Raising a lower bound a few operators at a time: 9 electrons in 6 orbitals of H₂N···H···OCH₃ with H1 1.41 Å from N and 1.08 Å from O

The reacting complex H₂N···H···OCH₃, with H1 1.41 Å from N and 1.08 Å from O, in a straight line. We keep 9 electrons in 6 localized ROHF/cc-pVDZ orbitals of the doublet, and freeze the other 18. Filled in the mean field: 1 = sp(O), 2 = σ(H1–O), 3 = sp(N), 4 = p(O). Half filled: 5 = p(N). Empty: 6 = σ*(H1–O).

Let a_p and b_p remove an up and a down electron from orbital p, and E_pq = a_p†a_q + b_p†b_q. Then H = Σ h_pq E_pq + ½ Σ (pq|rs) (E_pq E_rs − δ_qr E_ps) is defined by these rounded integrals, with h_pq = h_qp and (pq|rs) = (qp|rs) = (rs|pq). Any others are set to zero. That can drop small repulsion integrals, apart from their mean field, which we add to h. With that and the rounding, this H is only a model of the active space. Energies are in millihartree.
h11 = −4709, h22 = −4879, h33 = −3548, h44 = −4414, h55 = −3137, h66 = −3592, h12 = −331, h13 = 40, h15 = −22, h16 = 146, h23 = −24, h24 = 10, h25 = 235, h26 = 444, h34 = 8, h35 = −198, h36 = −124, h45 = 26, h46 = −6, h56 = −254
(11|11) = 881, (11|22) = 579, (11|33) = 222, (11|44) = 702, (11|55) = 222, (11|66) = 487, (22|22) = 803, (22|33) = 323, (22|44) = 630, (22|55) = 301, (22|66) = 667, (33|33) = 758, (33|44) = 237, (33|55) = 601, (33|66) = 429, (44|44) = 750, (44|55) = 232, (44|66) = 509, (55|55) = 646, (55|66) = 381, (66|66) = 665
(12|12) = 35, (14|14) = 93, (15|15) = 8, (16|16) = 31, (23|23) = 11, (24|24) = 54, (25|25) = 29, (26|26) = 160, (35|35) = 77, (36|36) = 50, (46|46) = 20, (56|56) = 37
(11|12) = 22, (11|13) = 10, (11|15) = 42, (11|23) = −26, (11|25) = −78, (11|26) = −149, (11|35) = 30, (11|36) = 50, (11|45) = −11, (11|46) = 5, (11|56) = 71, (22|12) = 44, (22|13) = −9, (22|16) = −52, (22|23) = −10, (22|25) = −84, (22|26) = −71, (22|35) = 48, (22|36) = 68, (22|45) = −6, (22|56) = 73, (33|13) = −10, (33|15) = −28, (33|16) = −17, (33|23) = 15, (33|24) = −4, (33|25) = 55, (33|26) = 59, (33|36) = −104, (33|45) = 7, (33|46) = −4, (33|56) = −59, (44|12) = 30, (44|15) = 25, (44|16) = −15, (44|23) = −25, (44|25) = −82, (44|26) = −145, (44|35) = 32, (44|36) = 52, (44|45) = −12, (44|46) = 5, (44|56) = 70, (55|13) = −6, (55|15) = −29, (55|16) = −11, (55|23) = 7, (55|25) = 56, (55|26) = 33, (55|35) = −12, (55|36) = −73, (55|45) = 7, (55|56) = −78, (66|12) = 22, (66|13) = −11, (66|15) = −4, (66|16) = −44, (66|23) = 14, (66|24) = −4, (66|25) = −34, (66|26) = 22, (66|35) = 57, (66|36) = 42, (66|56) = 41
(12|13) = −5, (12|15) = −8, (12|16) = −27, (12|23) = −4, (12|25) = −8, (12|26) = −19, (12|56) = 5, (13|16) = 6, (13|26) = −6, (13|35) = −6, (14|24) = 38, (14|46) = −17, (15|16) = 10, (15|25) = −7, (15|26) = −11, (15|36) = 6, (15|56) = 8, (16|35) = −4, (16|36) = −6, (16|56) = −4, (23|25) = 10, (23|26) = 34, (23|35) = 16, (23|56) = −4, (24|34) = −5, (24|45) = −9, (24|46) = −26, (25|26) = 43, (25|35) = −4, (25|36) = −20, (25|56) = −24, (26|35) = 8, (26|45) = 5, (26|56) = −21, (36|56) = 32, (45|46) = 5

E₀ is the lowest energy of this finite-basis H for 9 electrons with total spin 1/2. ⟨H⟩ is linear in the moments γ_pq = ⟨E_pq⟩ and Γ(pq|rs) = ⟨E_pq E_rs⟩ − δ_qr γ_ps, the spin-free one- and two-electron reduced density matrices (RDMs). As H is real, we can take the state to be real, with γ_pq = γ_qp and Γ(pq|rs) = Γ(rs|pq) = Γ(qp|sr). Minimizing ⟨H⟩ over all values of the moments that meet a chosen set of necessary conditions is a semidefinite program, and gives a lower bound (the variational 2-RDM method, or bootstrap).

Our operators are the excitations E_pq, the triplet excitations M_pq = √6 b_p†a_q, the singlet pairs S_pq = b_q a_p + b_p a_q, the triplet pairs T_pq = √6 a_q a_p, the hole pairs S† and T†, and c_p = √2 a_p and c†. The square roots only clear fractions. Averaging a state over all directions of its spin leaves γ and Γ unchanged, so we always do so, for trial states too. Then γ and Γ determine the averages of our operators' products. Normal ordering gives
⟨E_pq†E_rs⟩ = δ_pr γ_qs + Γ(qp|rs)
⟨M_pq†M_rs⟩ = 3δ_pr γ_qs − Γ(qp|rs) − 2Γ(qs|rp)
⟨S_pq†S_rs⟩ = Γ(pr|qs) + Γ(ps|qr)

The N-representability conditions that we impose are:
- Sum rules, two for the number of electrons and one for the total spin: Σ γ_pp = 9, Σ_r Γ(pq|rr) = 8γ_pq and Σ Γ(pq|qp) = −24.
- Box bounds: 0 ≤ γ_pp ≤ 2, 0 ≤ Γ(pp|qq) ≤ 4, and any other γ is within ±1 and Γ within ±2.
- ⟨A†A⟩ ≥ 0 for each single operator A above.
- The square O†O has ⟨O†O⟩ ≥ 0 for every real combination O of the operators in a chosen basis, so that their moment matrix ⟨A†B⟩ is positive semidefinite. It has a block for each type of operator, and the constant 1 counts as type E. Complete blocks give the P (S, T), Q (S†, T†) and G (E, M) conditions.

This H is small enough to diagonalize, so we do that first. To make a trial state, we take the main kets of the exact lowest state, and optimize and round their amplitudes. This trial state, which we don't normalize, gives an upper bound. In its kets, pq creates the singlet pair a_p†b_q† + a_q†b_p†, pp creates a_p†b_p†, and a lone p creates a_p†.
ψ = 500|11 22 33 44 5⟩ − 39|11 33 44 66 5⟩ − 21|11 33 44 55 2⟩ + 17|11 33 44 55 6⟩ − 17|11 33 44 56 2⟩ + 16|22 33 44 55 1⟩ + 13|11 22 44 55 3⟩ − 13|11 36 44 55 2⟩ − 10|11 22 44 66 5⟩ + 9|22 33 44 56 1⟩ + 7|11 22 44 66 3⟩ − 7|22 33 44 66 5⟩ + 7|22 36 44 55 1⟩ − 6|11 33 44 66 2⟩ − 6|12 33 44 66 5⟩ − 5|11 22 33 66 5⟩ − 5|11 26 33 44 5⟩ + 4|22 33 44 55 6⟩ − 4|26 33 44 55 1⟩ + 3|12 33 44 55 6⟩ + 3|16 22 33 44 5⟩ − 2|11 44 55 66 3⟩
Its energy is U ≈ −22080.476, and its correlation energy, counted from its first ket, is 19.5. The orbitals hold 2.00, 1.98, 2.00, 2.00, 1.01 and 0.02 electrons, each rounded separately. By the gap we mean U minus the lower bound, and by a gain or loss a rise or fall of the lower bound. We also solve with complete blocks beforehand, and use that bound and E₀ to judge our progress and decide when to stop.

We start from 36 operators, and add 7 by a quick search that, after each solve, takes the candidate with the highest estimated gain per operator. That gives this basis:
Complete blocks: S†, T†
Block S: S16, S22, S25, S26, S36, S56, S66
The bound is then −22103.47.

At each step we look for single operators or small groups that would rule out the current minimizer, and shortlist them, mainly by cheap estimates that use ψ. We try each candidate by solving again, and keep the one that raises the bound most per operator. Those that we show or work through are picked afterwards: the winner, and a sample that favours large gains and violations. Choices are made before rounding, and ties or very near ties are broken arbitrarily. Gains, losses and computed bounds follow from the rounded gaps, so a very small gain or loss shows as zero. Moments, matrix entries, weights and other diagnostics are each rounded from unrounded values, so they can disagree in the last digits, or show as zero when small. Numbers are computed in floating point unless they are called proved. Proved bounds are rounded outwards, and the windows between them come from the printed numbers, as do percentages. By the minimizer we mean the optimal moments, taken near their analytic centre if they aren't unique.

In tables, O combines the new operators, and perhaps some already in the basis, so that its square has a negative average at the minimizer.

Step 1, showing only what we keep:
step | gap | add | O | ⟨O†O⟩ | in ψ | gain
1 | 22.99 | S55 | S56 − 0.5 S26 − 0.5 S55 | −0.076 | 0.0094 | 1.71

The dual solution is a certificate: it writes ⟨H⟩ as the bound plus nonnegative terms, such as weighted squares. A term's slack is its value in ψ, so the slacks add up to the gap and show where the bound, or ψ, falls short. In a tight certificate, an operator's square can therefore have a large weight only if the operator nearly annihilates ψ. A certificate's split into squares isn't unique, so squares that we quote in different places can come from different splits.

Step 2. The gap is 21.28. We try 21 candidates, and show 6.
Slack in each block or other part of the certificate, leaving out any that rounds to zero: single operators 0.7, S 2.7, S† 10.6, T† 7.3.
Terms with most slack, taking at most one from each block: the square of S35† + 0.87 S22† + 0.57 S33† + 0.35 S55† + … with weight 100 has 7; the square of T25† + T23† − 0.39 T13† + 0.39 T12† + … with weight 65 has 3.8; the square of S66 + 0.8 S56 + 0.77 S36 − 0.2 S26 + … with weight 64 has 2.4.
Gains from some candidates: E45 and E46 → 0.30; M45 and M66 → 0.01; M63 and M66 → 0.40; S34 → 0.08; S35 → 0.97; S46 → 0.18.
A larger group can help where its members can't. So when progress is slow, we may also add many of a block's operators at once, and repeatedly drop those that the certificate needs least. Of the groups along the way that are small enough for one step (never over 14) and keep over 15% of the gain that the pruning starts with, we take the one that gains most per operator. Blocks that are hardly violated or lack fewer than four operators are left out. A dash means that the operators added gain too little to be worth pruning, or that pruning left no such group.
block | lowest eigenvalue if complete | missing operators | gain from all | group left by pruning | its gain | per operator
E | −0.12 | 37 | 17.43 | 1, E25, E26, E33, E36, E52, E53, E55, E56, E62, E63, E65 | 14.45 | 1.20
M | −0.22 | 36 | 7.96 | M16, M26, M36, M52, M53, M55, M56, M62, M66 | 4.67 | 0.52
S | −0.10 | 13 | 2.71 | S12, S35 | 1.50 | 0.75
T | −0.0011 | 15 | 0.00 | – | – | –
We keep the constant, E25, E26, E33, E36, E52, E53, E55, E56, E62, E63 and E65.

Steps 3 to 7, showing only what we keep:
step | gap | add | O | ⟨O†O⟩ | in ψ | gain
3 | 6.83 | E51 | E26 − 0.8 E36 − 0.1 E51 + 0.1 E52 + 0.1 E62 − 0.05 E65 | −0.0051 | 0.0071 | 0.81
4 | 6.02 | E16 | E16 + 0.7 E56 + 0.4 E26 | −0.0093 | 0.0054 | 0.36
5 | 5.66 | E61 | E16 − 0.3 E26 − 0.05 E62 − 0.04 E53 + 0.03 E61 | −0.0010 | 0.0015 | 0.36
6 | 5.30 | E35 | E26 + 0.7 E35 + 0.1 E62 + 0.04 E52 − 0.02 E61 | −0.0035 | 0.0026 | 0.36
7 | 4.94 | E54 | E26 + 0.5 E56 + 0.1 E62 + 0.06 E54 − 0.03 E55 | −0.0019 | 0.0076 | 0.24

Step 8. The gap is 4.70. We try 29 candidates.
Slack by part: single operators 0.02, E 2.08, S 0.20, S† 1.66, T† 0.74.
Terms with most slack: the square of E56 − 0.68 E55 − 0.43 E25 + 1.55 + … with weight 183 has 1.1; the square of S35† − 0.98 S25† + 0.6 S55† + 0.56 S33† + … with weight 58 has 0.9.
As a check, we then solve for each operator not yet in block E, with these gains: E11 → 0.01; E12 → 0.06; E13 → 0.11; E14 → 0.02; E15 → 0.17; E21 → 0.01; E22 → 0.04; E23 → 0.08; E24 → 0.02; E31 → 0.00; E32 → 0.07; E34 → 0.00; E41 → 0.02; E42 → 0.02; E43 → 0.02; E44 → 0.02; E45 → 0.03; E46 → 0.03; E64 → 0.00; E66 → 0.08.
And for each not yet in block S: S11 → 0.02; S12 → 0.03; S13 → 0.00; S14 → 0.00; S15 → 0.01; S23 → 0.00; S24 → 0.00; S33 → 0.08; S34 → 0.00; S35 → 0.16; S44 → 0.02; S45 → 0.00; S46 → 0.00.
The best of these is also the best of our candidates. We keep E15, which moves an electron from p(N) to sp(O). Since E15 puts an electron into the nearly full sp(O), it nearly annihilates ψ, and its square averages to only 0.0027 there. The new certificate has E15 in the square of E56 + E36 + 0.53 E15 + 1.96 + …, with weight 125.

If a square averages to −v at the minimizer, forcing it up to zero should raise the bound by about kv²/2, where k is its stiffness. A new operator often gains more than that, since it allows other squares too. One extra solve gives the stiffness of every square: 1/k = gᵀ(∇²Φ)⁻¹g, where g is the gradient of that average with respect to the independent moments, and Φ = −μ Σ log det is the interior-point solver's barrier, summed over the blocks and scalar inequalities, at the central path's point with μ = gap/200.

Step 9. The gap is 4.53. We try 30 candidates, and show 10.
(a) The minimizer has Γ(26|26) = −0.186 (−0.154 in ψ; coefficient 160 in ⟨H⟩, counting every term with this moment) and Γ(36|56) = −0.034 (−0.013 in ψ; coefficient 64 in ⟨H⟩). For A = S66, B = S55, C = S22 and D = S35,
⟨A†A⟩ = 2Γ(66|66) = 0.0407
⟨A†B⟩ = 2Γ(56|56) = −0.0086, ⟨B†B⟩ = 2Γ(55|55) = 0.043
⟨A†C⟩ = 2Γ(26|26) = −0.371, ⟨B†C⟩ = 2Γ(25|25) = 0.002, ⟨C†C⟩ = 2Γ(22|22) = 3.95
⟨A†D⟩ = 2Γ(36|56) = −0.069, ⟨B†D⟩ = 2Γ(35|55) = −0.068, ⟨C†D⟩ = 2Γ(23|25) = 0.01, ⟨D†D⟩ = Γ(33|55) + Γ(35|53) = 1.01
So O = A + 0.3B + 0.1C + 0.1D has ⟨O†O⟩ = −0.0028, against 0.013 in ψ.
Adding S35 would give the enlarged matrix the lowest eigenvalue −0.0070, whose eigenvector's square has stiffness 1900, which suggests a gain of 0.05. It gains 0.14.
(b) For A = M12 and B = M22,
⟨A†A⟩ = 3γ22 − 2Γ(11|22) − Γ(12|21) = 0.0066
⟨A†B⟩ = −3Γ(12|22) = −0.0080, ⟨B†B⟩ = 3γ22 − 3Γ(22|22) = 0.0075
So O = A + 0.9B has ⟨O†O⟩ = −0.0017, against 0.0022 in ψ.
Adding M12 and M22 would give eigenvalue −0.0010 and stiffness 34000, so we expect 0.02. They gain 0.02.
Gains from other candidates: E12 → 0.15; E14 → 0.02; E42 → 0.02; S11 → 0.03; S12, S33 and S35 → 0.29; S15 → 0.01; S33 and S35 → 0.23; S44 → 0.02.
We keep E12, which moves an electron from σ(H1–O) to sp(O). Since E12 puts an electron into the nearly full sp(O), it nearly annihilates ψ, and its square averages to only 0.0034 there. The new certificate has E12 in the square of E56 − 0.91 E26 − 0.47 E12 + 1.23 + …, with weight 142, and its cross terms with E12 supply −165 of the coefficient −662 of γ12 in ⟨H⟩.

Step 10. The gap is 4.38. We try 30 candidates, and show 11.
(a) The minimizer has Γ(24|56) = 0.006 (0.000 in ψ; coefficient 0 in ⟨H⟩) and Γ(56|65) = −0.016 (−0.008 in ψ; coefficient 37 in ⟨H⟩). For A = E42, B = E56 and C = E52,
⟨A†A⟩ = γ22 + Γ(24|42) = 0.0027
⟨A†B⟩ = Γ(24|56) = 0.0056, ⟨B†B⟩ = γ66 + Γ(56|65) = 0.0076
⟨A†C⟩ = Γ(24|52) = 0.003, ⟨B†C⟩ = γ26 + Γ(25|56) = 0.063, ⟨C†C⟩ = γ22 + Γ(25|52) = 0.98
So O = A − 0.9B + 0.06C has ⟨O†O⟩ = −0.0041, against 0.0068 in ψ.
Adding E42 would give eigenvalue −0.0037 and stiffness 2100, so we expect 0.01. It gains 0.03.
(b) The minimizer has Γ(26|26) = −0.184 (−0.154 in ψ; coefficient 160 in ⟨H⟩) and Γ(36|56) = −0.035 (−0.013 in ψ; coefficient 64 in ⟨H⟩). For A = S66, B = S55, C = S22 and D = S35,
⟨A†A⟩ = 2Γ(66|66) = 0.0399
⟨A†B⟩ = 2Γ(56|56) = −0.0084, ⟨B†B⟩ = 2Γ(55|55) = 0.042
⟨A†C⟩ = 2Γ(26|26) = −0.368, ⟨B†C⟩ = 2Γ(25|25) = 0.002, ⟨C†C⟩ = 2Γ(22|22) = 3.95
⟨A†D⟩ = 2Γ(36|56) = −0.070, ⟨B†D⟩ = 2Γ(35|55) = −0.066, ⟨C†D⟩ = 2Γ(23|25) = 0.01, ⟨D†D⟩ = Γ(33|55) + Γ(35|53) = 1.01
So O = A + 0.3B + 0.1C + 0.1D has ⟨O†O⟩ = −0.0030, against 0.013 in ψ.
Adding S35 would give eigenvalue −0.0069 and stiffness 2200, so we expect 0.05. It gains 0.15.
Gains from other candidates: E13 → 0.06; E32 → 0.05; E44 → 0.04; E45 → 0.03; M12 and M22 → 0.01; S12, S33 and S35 → 0.31; S33 → 0.08; S33 and S35 → 0.25; S44 → 0.02.
We keep S35, which takes a singlet pair from sp(N) and p(N).

Step 11. The gap is 4.23. We try 38 candidates, and show 6.
Gains from some candidates: S33 → 0.10; E23 → 0.10; E42 → 0.03; E66 → 0.06; M33, M35 and M66 → 0.02; S15 → 0.01.
We again try pruning whole blocks.
block | lowest eigenvalue if complete | missing operators | gain from all | group left by pruning | its gain | per operator
E | −0.0066 | 18 | 0.49 | E21, E22, E23, E32, E46, E64, E66 | 0.42 | 0.060
M | −0.018 | 36 | 1.36 | M16, M25, M26, M33, M35, M36, M52, M53, M55, M61, M62, M63, M65, M66 | 0.78 | 0.056
S | −0.0082 | 12 | 0.26 | S12, S33 | 0.16 | 0.080
We keep S33, which takes a singlet pair from sp(N).

Step 12. The gap is 4.13. We try 48 candidates, and show 10.
The minimizer has Γ(24|56) = 0.006 (0.000 in ψ; coefficient 0 in ⟨H⟩) and Γ(56|65) = −0.015 (−0.008 in ψ; coefficient 37 in ⟨H⟩). For A = E42, B = E56 and C = E52,
⟨A†A⟩ = γ22 + Γ(24|42) = 0.0025
⟨A†B⟩ = Γ(24|56) = 0.0057, ⟨B†B⟩ = γ66 + Γ(56|65) = 0.0077
⟨A†C⟩ = Γ(24|52) = 0.003, ⟨B†C⟩ = γ26 + Γ(25|56) = 0.065, ⟨C†C⟩ = γ22 + Γ(25|52) = 0.98
So O = A − 0.9B + 0.06C has ⟨O†O⟩ = −0.0047, against 0.0068 in ψ.
Adding E42 would give eigenvalue −0.0038 and stiffness 2100, so we expect 0.02. It gains 0.03.
Other candidates:
add | lowest eigenvector of the enlarged matrix | eigenvalue −v | eigenvector's square in ψ | k | kv²/2 | gain
E22 | 0.5 E26 + 0.3 E56 − 0.08 E22 + 0.7 + … | −0.00010 | 0.00089 | 1800000 | 0.01 | 0.03
E23 | 0.4 E36 + 0.3 E56 − 0.1 E23 + 0.6 + … | −0.00029 | 0.0014 | 360000 | 0.02 | 0.10
E45 | 0.7 E26 + 0.7 E45 − 0.1 E16 + 0.09 E35 + … | −0.0058 | 0.00059 | 1500 | 0.03 | 0.04
M33, M35, M66 | 0.9 M66 + 0.4 M33 + 0.3 M35 | −0.0064 | 0.0074 | 2700 | 0.06 | 0.06
S11, S12 | 0.9 S66 + 0.2 S55 + 0.2 S26 + 0.2 S56 + … | −0.0031 | 0.0043 | 6600 | 0.03 | 0.11
S11, S12, S44 | 0.9 S66 + 0.2 S55 + 0.2 S26 + 0.2 S56 + … | −0.0040 | 0.0041 | 6100 | 0.05 | 0.14
S12 | 0.9 S66 + 0.3 S26 + 0.2 S55 − 0.03 S12 + … | −0.0018 | 0.0049 | 8000 | 0.01 | 0.06
S23 | 0.8 S66 + 0.4 S26 + 0.2 S55 − 0.01 S23 + … | −0.00017 | 0.0054 | 18000 | <0.01 | 0.00
S44 | 0.9 S66 + 0.4 S26 + 0.2 S55 + 0.014 S44 + … | −0.00077 | 0.0051 | 14000 | <0.01 | 0.02
We keep E23, which moves an electron from sp(N) to σ(H1–O).

Step 13. The gap is 4.03. We try 48 candidates, and show 7.
The minimizer has Γ(66|66) = 0.023 (0.015 in ψ). For A = M66 and B = M22,
⟨A†A⟩ = 3γ66 − 3Γ(66|66) = 0
⟨A†B⟩ = −Γ(22|66) − 2Γ(26|62) = −0.0042, ⟨B†B⟩ = 3γ22 − 3Γ(22|22) = 0.006
So O = A + 0.5B has ⟨O†O⟩ = −0.0027, against 0.021 in ψ.
Adding M22 and M66 would give eigenvalue −0.0022 and stiffness 2600, so we expect 0.01. They gain 0.01.
Other candidates:
add | eigenvector | −v | in ψ | k | kv²/2 | gain
E32 | 0.6 E32 − 0.4 E25 + 0.4 E56 + 0.3 + … | −0.00089 | 0.0027 | 47000 | 0.02 | 0.08
E42 | 0.7 E56 − 0.6 E42 − 0.2 E55 + 0.1 + … | −0.0044 | 0.0032 | 2000 | 0.02 | 0.04
E44 | 0.6 E56 + 0.4 E44 − 0.4 E26 − 0.3 E55 + … | −0.0010 | 0.0023 | 52000 | 0.03 | 0.08
M16, M66 | 0.9 M66 + 0.4 M16 | −0.00093 | 0.014 | 2100 | <0.01 | 0.00
M33, M35, M66 | 0.8 M66 + 0.4 M33 + 0.4 M35 | −0.0084 | 0.0065 | 2700 | 0.10 | 0.10
M44, M66 | 0.9 M66 − 0.3 M44 | −0.0012 | 0.015 | 2700 | <0.01 | 0.01
We keep E32, which moves an electron from σ(H1–O) to sp(N).

Step 14. The gap is 3.95. We try 39 candidates, and show 8.
The minimizer has Γ(24|56) = 0.006 (0.000 in ψ; coefficient 0 in ⟨H⟩) and Γ(56|65) = −0.015 (−0.008 in ψ; coefficient 37 in ⟨H⟩). For A = E42, B = E56 and C = E36,
⟨A†A⟩ = γ22 + Γ(24|42) = 0.0030
⟨A†B⟩ = Γ(24|56) = 0.0062, ⟨B†B⟩ = γ66 + Γ(56|65) = 0.0075
⟨A†C⟩ = Γ(24|36) = −0.0002, ⟨B†C⟩ = Γ(36|65) = 0.0065, ⟨C†C⟩ = γ66 + Γ(36|63) = 0.008
So O = A − B + 0.6C has ⟨O†O⟩ = −0.0071, against 0.0084 in ψ.
Adding E42 would give eigenvalue −0.0043 and stiffness 2300, so we expect 0.02. It gains 0.04.
Other candidates:
add | eigenvector | −v | in ψ | k | kv²/2 | gain
E14 | 0.5 E26 − 0.4 E56 − 0.3 E14 − 0.5 + … | −0.00011 | 0.0015 | 270000 | <0.01 | 0.02
E44 | 0.6 E56 − 0.4 E26 + 0.4 E44 − 0.3 E55 + … | −0.00085 | 0.0021 | 53000 | 0.02 | 0.07
E45 | 0.7 E26 + 0.7 E45 − 0.1 E16 − 0.09 E36 + … | −0.0063 | 0.00066 | 2000 | 0.04 | 0.05
E66 | 0.8 E26 + 0.4 E36 − 0.3 E16 + 0.1 E66 + … | −0.00020 | 0.00095 | 350000 | 0.01 | 0.03
M33, M35, M66 | 0.8 M66 + 0.4 M33 + 0.4 M35 | −0.0079 | 0.0062 | 2600 | 0.08 | 0.10
S11, S12, S44 | 0.9 S66 + 0.2 S26 + 0.2 S55 + 0.1 S56 + … | −0.0038 | 0.0033 | 7100 | 0.05 | 0.12
S11, S44 | 0.9 S66 + 0.3 S26 + 0.2 S55 + 0.08 S22 + … | −0.0018 | 0.0039 | 13000 | 0.02 | 0.06
We keep E44, which counts the electrons in p(O).

Step 15. The gap is 3.88. We try 39 candidates, and show 10.
add | eigenvector | −v | in ψ | k | kv²/2 | gain
E31 | 0.7 E32 − 0.4 E25 − 0.3 E12 − 0.3 E31 + … | −0.00030 | 0.0014 | 56000 | <0.01 | 0.01
E42 | 0.7 E56 − 0.7 E42 − 0.2 E36 − 0.1 E55 + … | −0.0027 | 0.0027 | 3000 | 0.01 | 0.03
E45 | 0.7 E26 + 0.7 E45 − 0.1 E16 − 0.08 E36 + … | −0.0040 | 0.00063 | 2400 | 0.02 | 0.04
E46 | 0.7 E46 + 0.6 E56 − 0.2 E55 + 0.1 E44 + … | −0.0039 | 0.0023 | 39 | <0.01 | 0.02
E66 | 0.5 E12 − 0.5 E36 − 0.4 E56 − 0.1 E66 + … | −0.00022 | 0.0014 | 400000 | 0.01 | 0.04
M33, M35, M66 | 0.8 M66 + 0.4 M35 + 0.4 M33 | −0.0073 | 0.0058 | 2000 | 0.05 | 0.09
S11, S12 | 0.9 S66 + 0.2 S56 + 0.2 S55 + 0.09 S22 + … | −0.0038 | 0.0039 | 12000 | 0.09 | 0.13
S11, S12, S44 | 0.9 S66 + 0.2 S56 + 0.2 S55 + 0.09 S22 + … | −0.0048 | 0.0037 | 12000 | 0.14 | 0.17
S11, S12, S46 | 0.9 S66 + 0.3 S56 + 0.2 S55 + 0.1 S46 + … | −0.0042 | 0.0043 | 590 | 0.01 | 0.13
S12 | 0.9 S66 + 0.2 S56 + 0.2 S55 − 0.04 S12 + … | −0.0024 | 0.0047 | 15000 | 0.04 | 0.07
We keep S12, which takes a singlet pair from sp(O) and σ(H1–O).

Step 16. The gap is 3.81. We try 47 candidates, and show 6.
Gains from some candidates: E45 → 0.04; E46 → 0.02; E66 → 0.04; M33, M35 and M66 → 0.15; S11 → 0.06; S11 and S44 → 0.10.
We again try pruning whole blocks.
block | lowest eigenvalue if complete | missing operators | gain from all | group left by pruning | its gain | per operator
E | −0.0052 | 15 | 0.24 | E46, E64, E66 | 0.12 | 0.040
M | −0.017 | 36 | 1.39 | M26, M33, M35, M36, M52, M53, M55, M56, M61, M62, M66 | 0.93 | 0.085
S | −0.0033 | 10 | 0.13 | – | – | –
We keep M26, M33, M35, M36, M52, M53, M55, M56, M61, M62 and M66.

With 37 operators added, the bound is −22083.356 and the gap is 2.880. We stop here to keep the program small.

To judge what completing one block would gain, we can add up kv²/2 over the negative eigenvectors that it would have at the last minimizer:
block | lowest eigenvalue | Σ kv²/2 | gain
E | −0.0051 | 0.040 | 0.237
M | −0.0088 | 0.038 | 0.461
S | −0.0035 | 0.003 | 0.167
T | 0.0069 | 0 | 0.000
Completing every block, which gives all of P, Q and G, would leave a gap of 2.127. Adding the T1 and T2 conditions as well, ⟨O†O + OO†⟩ ≥ 0 for every cubic O, would leave 0.340.

To see which of the first 15 choices still matter, we take each out of the final basis in turn:
operators | gain when added | loss if removed now
S55 | 1.71 | 0.58
1, E25, E26, E33, E36, E52, E53, E55, E56, E62, E63, E65 | 14.45 | 11.58
E51 | 0.81 | 0.37
E16 | 0.36 | 0.35
E61 | 0.36 | 0.27
E35 | 0.36 | 0.113
E54 | 0.24 | 0.12
E15 | 0.17 | 0.13
E12 | 0.15 | 0.085
S35 | 0.15 | 0.21
S33 | 0.10 | 0.17
E23 | 0.10 | 0.39
E32 | 0.08 | 0.25
E44 | 0.07 | 0.016
S12 | 0.07 | 0.081

The sum-of-squares certificate for the conditions that we chose, rounded to rational numbers and verified in exact arithmetic, proves E₀ ≥ −22083.356. These are some of its main squares:
weight | operator | slack
279 | E26 + 0.24 E33 + 0.24 E55 − 0.66 + … | 0.17
190 | E36 − 0.49 E55 − 0.41 E25 + 1.19 + … | 0.41
115 | T16† + 0.72 T26† + 0.18 T35† + 0.08 T25† + … | 0.06
113 | M26 + 0.3 M36 − 0.15 M66 − 0.1 M35 + … | 0.15
111 | E56 − 0.87 E55 − 0.68 E33 + 2.64 + … | 0.49
47 | S66 + 0.29 S56 + 0.14 S55 + 0.09 S22 + … | 0.22
To see why S66 and S22 go together, note that S66|11 33 44 66 5⟩ = S22|11 22 33 44 5⟩. These kets have amplitudes −39 and 500 in ψ, so they cancel in S66 + 0.078 S22. Its square averages to 0.0053 in ψ, against 0.029 for S66 alone.

With the trial state, we have proved −22083.356 ≤ E₀ ≤ −22080.476, a window of 2.880, or 15% of ψ's correlation energy. Our earlier diagonalization gave E₀ ≈ −22080.754, so the lower bound is off by 2.602 and the upper by 0.278.